Local energies of the domain-wall-conserving Ising chain

Each site n ∈ ℤ has a spin ½, with Pauli matrices Xₙ, Yₙ, Zₙ, and

H = Σₙ [−Xₙ + ZₙXₙ₊₁Zₙ₊₂ + 0.5 ZₙZₙ₊₁ − 0.5 Zₙ].

Bound the ground-state energy per site, e, by Barta's inequality with Jastrow functions.

Bounds are rounded outwards (lower ones down, upper ones and ⟨H⟩ up), but a fraction's decimal after ≈ is rounded to the nearest. Gaps come from the printed bounds.

No off-diagonal element in the z basis is positive. The ground state is then nonnegative, so for any ψ > 0, e is an average of the local energy Hψ/ψ per site over configurations, and at least its minimum.

For ψ = 1 the local energy is 0 on the repeated pattern ↑, 1 on ↓, −0.5 on ↑↓, −5/3 on ↑↑↓, −4/3 on ↑↓↓ and −2 on ↑↑↓↓, and a search of all patterns finds nothing lower than −2.

For ψ = Πₙ u^((1/2) Zₙ) v^((1/2) ZₙZₙ₊₂), lowering Zₙ multiplies ψ by u⁻¹ v^(−Zₙ₋₂ − Zₙ₊₂) (with the values before the move).

pattern | local energy | at u = 9/8, v = 6/7
↑ | 0 | 0.0000
↓ | 1 | 1.0000
↑↓ | −0.5 | −0.5000
↑↑↓ | −1/3 − (4/3)u⁻¹ | −1.5185
↑↓↓ | −(4/3)u | −1.5000
↑↑↓↓ | −u⁻¹v² − uv² | −1.4796

Each piece of the local energy depends on at most five consecutive spins, so a configuration is a path through overlapping words, and the lowest is a cycle. The table shows a few, including the lowest from a search of them all, the pattern ↑↑↓, so e ≥ −41/27 ≈ −1.5185.

For ψ = Πₙ u^((1/2) Zₙ) v^((1/2) ZₙZₙ₊₂) w^((1/2) ZₙZₙ₊₃), lowering Zₙ multiplies ψ by u⁻¹ v^(−Zₙ₋₂ − Zₙ₊₂) w^(−Zₙ₋₃ − Zₙ₊₃).

pattern | local energy | at u = 25/21, v = 21/25, w = 16/15
↑ | 0 | 0.0000
↓ | 1 | 1.0000
↑↓ | −0.5 | −0.5000
↑↑↓ | −1/3 − (4/3)u⁻¹w⁻² | −1.3177
↑↑↑↓ | −0.25 − u⁻¹v⁻² | −1.4405
↑↓↓↓ | 0.25 − uv⁻² | −1.4372
↑↑↑↓↓ | −0.8(u⁻¹ + uv²w²) | −1.4366
↑↑↓↓↑↓↓ | −(4/7)(u⁻¹v² + u + uv²w⁻²) | −1.44084

With words of seven spins, the search finds no cycle below the pattern ↑↑↓↓↑↓↓, so e ≥ −1.4409.

A matrix-product state of bond dimension 32 gives e ≤ −1.331. Each row below optimizes one factor for every product of z components of its type. The factors printed above were simplified, so a row of the same type can do better. A gap is the distance to −1.331 as a fraction of |e| ≈ 1.331.

products | factors | e ≥ | gap | some lowest patterns | ⟨H⟩ in ψ | time
one site | 1 | −2 | 50% | ↑↑↓↓ | −0.99999 | 0.01 s
pairs, distance ≤ 1 | 2 | −2 | 50% | ↑↑↓↓ | −0.99999 | 0.01 s
pairs, distance ≤ 2 | 3 | −1.511 | 14% | ↑↑↓, ↑↓↓, ↑↑↓↓ | −1.146 | 0.02 s
pairs, distance ≤ 3 | 4 | −1.440 | 8.2% | ↑↑↑↓, ↑↓↓↓, ↑↑↑↓↓ | −1.165 | 0.02 s
pairs, distance ≤ 4 | 5 | −1.437 | 8.0% | ↑↑↓↓↑↓↓, ↑↑↑↓↓↑↓↓, ↑↑↑↓↑↑↑↓↓ | −1.161 | 0.02 s
pairs, distance ≤ 5 | 6 | −1.435 | 7.8% | ↑↑↑↓, ↑↑↑↓↓, ↑↑↓↓↑↓↓ | −1.162 | 0.04 s
pairs, distance ≤ 6 | 7 | −1.435 | 7.8% | ↑↑↑↓, ↑↑↑↓↓, ↑↑↓↓↑↓↓ | not computed | 0.09 s
degree ≤ 4, distance ≤ 4 | 15 | −1.402 | 5.3% | ↑↑↑↑↓↑↓, ↑↑↑↓↑↓↓, ↑↑↑↓↓↑↓ | −1.212 | 0.1 s
degree ≤ 4, distance ≤ 5 | 26 | −1.374 | 3.2% | ↑↑↑↑↓↑↓, ↑↑↑↓↑↑↓, ↑↑↑↓↑↓↓ | −1.088 | 0.5 s

So local energies and that state give −1.374 ≤ e ≤ −1.331. The lower bound comes from the optimized factors of the row “degree ≤ 4, distance ≤ 5”, by a separate certificate that is not printed. For comparison, locally translation-invariant density matrices on six spins give e ≥ −1.374 (0.1 s).